The lowest band of a two-dimensional electron in a reversing magnetic field

H = −∂²/∂x² + (−i∂/∂y − A(x))² acts in the continuum plane. The field B = A′ is 1 for x < 0, −2 for 0 < x < 1, −1 for 1 < x < 2 and 1 for x > 2, and A(0) = 0. Enclose E, the bottom of the spectrum.

Bounds are rounded outwards (lower ones down, upper ones up), and the least values of G and the parabolas' minima are rounded down. Gaps come from the printed numbers.

Here A = x, −2x, −x − 1 and x − 5 in turn. For ψ = e^(iky)f(x), the potential for f is (A − k)², with lowest level E(k). The commutator of the two velocities gives H ≥ −B ≥ −1. Keeping some kinetic energy, H ≥ −0.9775∂²/∂x² + 0.15B, a potential with steps 0.15, −0.3, −0.15 and 0.15 whose spectrum starts above 0.052.

From above, take f = 5x − x² on 0 < x < 5, and 0 elsewhere.
x | ∫f² | ∫f′² | ∫Af² | ∫A²f²
0 to 1 | 181/30 | 49/3 | −53/6 | 292/21
1 to 2 | 811/30 | 13/3 | −4157/60 | 18866/105
2 to 5 | 711/10 | 21 | −567/4 | 2187/7
The best k is ⟨A⟩ ≈ −2.1107, with energy 0.4000 + 4.8577 − 4.4551, so E ≤ 0.803.

At k = −2.2, for any continuous F, expanding ∫(f′ + Ff)² ≥ 0 bounds E(k) by the least of G = F′ − F² + (A + 2.2)².
x | F | G | least
below 0 | 0.54 + 0.4x | 4.9484 + 3.968x + 0.84x² | 0.262
0 to 0.25 | 0.54 − 2.6x | 1.9484 − 5.992x − 2.76x² | 0.277
0.25 to 0.5 | 0.15 − 1.04x | 3.7775 − 8.488x + 2.9184x² | 0.263
0.5 to 0.75 | −0.35 − 0.04x | 4.6775 − 8.828x + 3.9984x² | 0.305
0.75 to 1 | −0.62 + 0.32x | 4.7756 − 8.4032x + 3.8976x² | 0.270
1 to 1.25 | −0.66 + 0.36x | 1.3644 − 1.9248x + 0.8704x² | 0.300
1.25 to 1.5 | −0.61 + 0.32x | 1.3879 − 2.0096x + 0.8976x² | 0.278
1.5 to 1.75 | −0.43 + 0.2x | 1.4551 − 2.228x + 0.96x² | 0.273
1.75 to 2 | −0.08 | 1.4336 − 2.4x + x² | 0.296
2 to 2.25 | −0.08 | 7.8336 − 5.6x + x² | 0.296
2.25 to 2.5 | −0.53 + 0.2x | 7.7591 − 5.388x + 0.96x² | 0.289
2.5 to 2.75 | −0.73 + 0.28x | 7.5871 − 5.1912x + 0.9216x² | 0.280
2.75 to 3 | −0.73 + 0.28x | 7.5871 − 5.1912x + 0.9216x² | 0.276
3 to 3.25 | −0.61 + 0.24x | 7.7079 − 5.3072x + 0.9424x² | 0.267
3.25 to 3.5 | −0.22 + 0.12x | 7.9116 − 5.5472x + 0.9856x² | 0.293
3.5 to 3.75 | 0.76 − 0.16x | 7.1024 − 5.3568x + 0.9744x² | 0.290
3.75 to 4 | 2.41 − 0.6x | 1.4319 − 2.708x + 0.64x² | 0.276
above 4 | −3.99 + x | −7.0801 + 2.38x | 2.439
So E(−2.2) ≥ 0.262, against an uncertified estimate of 0.669.

Outside −5.5 ≤ k ≤ 2.5, |A − k| ≥ 2.5 for 0 ≤ x ≤ 2. Any zero of A − k then has 2.5 magnetic lengths of uniform field on each side. Cut out with Neumann ends, that oscillator starts above 0.98|B|, and the potential is higher everywhere else, so E(k) ≥ 0.98. In between, E(k) − k² is a minimum of functions linear in k, so it's concave and lies above its chords. Fine step potentials bound E(k) at each node:
k | E(k) ≥ | parabola below E back to the last node (rounded) | its minimum
−5.5 | 0.999 | – | –
−4.6 | 0.999 | k² + 10.1000k + 26.2990 | 0.796 at −5.05
−3.7 | 0.999 | k² + 8.3000k + 18.0190 | 0.796 at −4.15
−2.8 | 0.868 | k² + 6.3544k + 10.8204 | 0.725 at −3.18
−2.3 | 0.668 | k² + 4.7000k + 6.1880 | 0.665 at −2.35
−2.2 | 0.668 | k² + 4.5000k + 5.7280 | 0.665 at −2.25
−2 | 0.697 | k² + 4.3450k + 5.3870 | 0.667 at −2.17
−1.6 | 0.789 | k² + 3.8300k + 4.3570 | 0.689 at −1.92
−1.1 | 0.756 | k² + 2.6340k + 2.4434 | 0.708 at −1.32
−0.7 | 0.790 | k² + 1.8850k + 1.6195 | 0.731 at −0.94
0 | 0.999 | k² + 0.9986k + 0.9990 | 0.749 at −0.50
0.6 | 0.999 | k² − 0.6000k + 0.9990 | 0.909 at 0.30
1.2 | 0.999 | k² − 1.8000k + 1.7190 | 0.909 at 0.90
1.8 | 0.999 | k² − 3.0000k + 3.1590 | 0.909 at 1.50
2.5 | 0.999 | k² − 4.3000k + 5.4990 | 0.876 at 2.15
The weakest stretch, −2.8 to −2.3, gives E ≥ 0.665.

Finite elements at k = −2.25 give E ≤ 0.667195. Adding nodes where the bound is weakest, with each E(k) bounded to five places:
nodes | weakest k | lower | gap/max abs(B) | seconds
2 | −1.50 | −16 | 8.3 | 0.9
4 | −3.71 | −2.3 | 1.5 | 2
7 | −2.76 | 0.11 | 0.28 | 2
11 | 1.85 | 0.577 | 0.045 | 4
16 | −2.35 | 0.6661 | 5.5e-4 | 5
19 | −2.25 | 0.667116 | 4.0e-5 | 6
With 19 nodes, the parabolas stay above the unrounded upper bound outside [−2.3, −2.2], so any minimizing k lies there.

At k = −2.25, ⟨x⟩ ≈ 2.19, ⟨(A − k)²⟩ ≈ 0.324 and E″ ≈ 1.1, and the regions hold 0.00922, 0.07773, 0.32535 and 0.58770 of the state (uncertified). The band dips at least 0.332 below the bulk Landau level 1.